An expectation value from energy bounds for a quartic potential on the line

(a) A particle on the line has H = −d²/dx² + V with V = 2x⁴ + 2|x|³ − 2|x| (ħ²/2m = 1). E₀ is its lowest energy. Enclose ⟨x²⟩₀, the average in the eigenstate of energy E₀.
(b) As in (a), with V = 2x⁴ + 4|x|³ − 2|x|.
(c) As in (a), with V = 2x⁴ + 9|x|³ − 2|x|.

Bounds are rounded outwards (lower ones down, upper ones up). Gaps and percentages come from the rounded numbers as printed.

(a) The ground state has no node, so work among even states. By symmetry all formulas are written for x > 0.

If H + λO ≥ e, then E₀ + λ⟨O⟩₀ ≥ e. With an upper bound on E₀, each sign of λ bounds ⟨O⟩₀ from one side. Here O = x². The state ψ = e^(−a²x²/2) has ⟨xⁿ⁺²⟩/⟨xⁿ⟩ = (n + 1)/(2a²) and ⟨x⟩ = 1/(√π·a), and kinetic energy a²/2. So ⟨H⟩ = a²/2 + 3/(2a⁴) + 2/(√π·a³) − 2/(√π·a), which has a minimum near a = 1.40, and a = 3/2 gives E₀ ≤ 9/8 + 8/27 + 16/(27√π) − 4/(3√π) < 1.004. That decimal is used below.

For real W(x), integrating ‖ψ′ + Wψ‖² by parts gives H = A†A + U, with A = d/dx + W and U = V + W′ − W² (W(0) = 0 leaves no boundary term). As A†A ≥ 0, H ≥ inf U, and a number lies under U if the difference can be written with no negative term.

With λ = 4, V becomes 2x⁴ + 2x³ + 4x² − 2x. For W = 2x,
  W′ = 2 and W² = 4x²
  U = 2x⁴ + 2x³ − 2x + 2
  U − 4/3 = 2x⁴ + 2x³ − 2x + 2/3 = (x − 1/2)²(2x² + 4x + 2) + (3/2)(x − 1/3)² ≥ 0
so H + 4O ≥ 4/3 > 1.333. Hence ⟨O⟩₀ ≥ (4/3 − 1.004)/4 = 247/3000 > 0.082.

With λ = −2, V becomes 2x⁴ + 2x³ − 2x² − 2x. For W = 7x²/5 + x/4,
  W′ = 14x/5 + 1/4 and W² = 49x⁴/25 + 7x³/10 + x²/16
  U = x⁴/25 + 13x³/10 − 33x²/16 + 4x/5 + 1/4
  U − 1/4 = x⁴/25 + 13x³/10 − 33x²/16 + 4x/5 = x(x − 3/4)²(x/25 + 43/50) + (1/2)x(x − 159/200)² + 19x/80000 ≥ 0
so H − 2O ≥ 1/4 = 0.25. Hence ⟨O⟩₀ ≤ (1/4 − 1.004)/(−2) = 377/1000 = 0.377.

So 0.082 ≤ ⟨x²⟩₀ ≤ 0.377, a gap of 86% of the observable's standard deviation (0.342). Numerically (uncertified) ⟨x²⟩₀ ≈ 0.2694. On the same scale the lower bound misses it by 55%, and the upper by 31%.

(b) The state ψ = e^(−a²x²/2) has ⟨xⁿ⁺²⟩/⟨xⁿ⟩ = (n + 1)/(2a²) and ⟨x⟩ = 1/(√π·a), and kinetic energy a²/2. So ⟨H⟩ = a²/2 + 3/(2a⁴) + 4/(√π·a³) − 2/(√π·a), which has a minimum near a = 1.52, and a = 3/2 gives E₀ ≤ 9/8 + 8/27 + 32/(27√π) − 4/(3√π) < 1.338. That decimal is used below.

With λ = 5, V becomes 2x⁴ + 4x³ + 5x² − 2x. For W = 5x/2,
  W′ = 5/2 and W² = 25x²/4
  U = 2x⁴ + 4x³ − 5x²/4 − 2x + 5/2
  U − 7/4 = 2x⁴ + 4x³ − 5x²/4 − 2x + 3/4 = (x − 1/2)²(2x² + 6x + 2) + (9/4)(x − 1/3)² ≥ 0
so H + 5O ≥ 7/4 = 1.75. Hence ⟨O⟩₀ ≥ (7/4 − 1.338)/5 = 103/1250 > 0.082.

With λ = −2, V becomes 2x⁴ + 4x³ − 2x² − 2x. For W = 7x²/5 + 11x/15,
  W′ = 14x/5 + 11/15 and W² = 49x⁴/25 + 154x³/75 + 121x²/225
  U = x⁴/25 + 146x³/75 − 571x²/225 + 4x/5 + 11/15
  U − 289/405 = (x − 2/3)²(x²/25 + 2x + 1/45) + (4/45)(x − 1/3)² ≥ 0
so H − 2O ≥ 289/405 > 0.713. Hence ⟨O⟩₀ ≤ (289/405 − 1.338)/(−2) = 25289/81000 < 0.313.

So 0.082 ≤ ⟨x²⟩₀ ≤ 0.313, a gap of 79% of the observable's standard deviation (0.292). Numerically (uncertified) ⟨x²⟩₀ ≈ 0.2261. On the same scale the lower bound misses it by 49%, and the upper by 30%.

(c) The state ψ = e^(−a²x²/2) has ⟨xⁿ⁺²⟩/⟨xⁿ⟩ = (n + 1)/(2a²) and ⟨x⟩ = 1/(√π·a), and kinetic energy a²/2. So ⟨H⟩ = a²/2 + 3/(2a⁴) + 9/(√π·a³) − 2/(√π·a), which has a minimum near a = 1.73, and a = 5/3 gives E₀ ≤ 25/18 + 243/1250 + 243/(125√π) − 6/(5√π) < 2.004. That decimal is used below.

With λ = 8, V becomes 2x⁴ + 9x³ + 8x² − 2x. For W = 61x²/50 + 78x/25,
  W′ = 61x/25 + 78/25 and W² = 3721x⁴/2500 + 4758x³/625 + 6084x²/625
  U = 1279x⁴/2500 + 867x³/625 − 1084x²/625 + 11x/25 + 78/25
  U − 311/100 = (x − 1/2)²(1279x²/2500 + 4747x/2500 + 73/2000) + 9x/5000 + 7/8000 ≥ 0
so H + 8O ≥ 311/100 = 3.11. Hence ⟨O⟩₀ ≥ (311/100 − 2.004)/8 = 553/4000 > 0.138.

With λ = −4, V becomes 2x⁴ + 9x³ − 4x² − 2x. For W = 7x²/5 + x,
  W′ = 14x/5 + 1 and W² = 49x⁴/25 + 14x³/5 + x²
  U = x⁴/25 + 31x³/5 − 5x² + 4x/5 + 1
  U − 22/25 = x⁴/25 + 31x³/5 − 5x² + 4x/5 + 3/25 = x(x − 5/12)²(x/25 + 187/30) + (3/16)(x − 4/5)² + 77x/4320 ≥ 0
so H − 4O ≥ 22/25 = 0.88. Hence ⟨O⟩₀ ≤ (22/25 − 2.004)/(−4) = 281/1000 = 0.281.

So 0.138 ≤ ⟨x²⟩₀ ≤ 0.281, a gap of 63% of the observable's standard deviation (0.226). Numerically (uncertified) ⟨x²⟩₀ ≈ 0.1728. On the same scale the lower bound misses it by 15%, and the upper by 48%.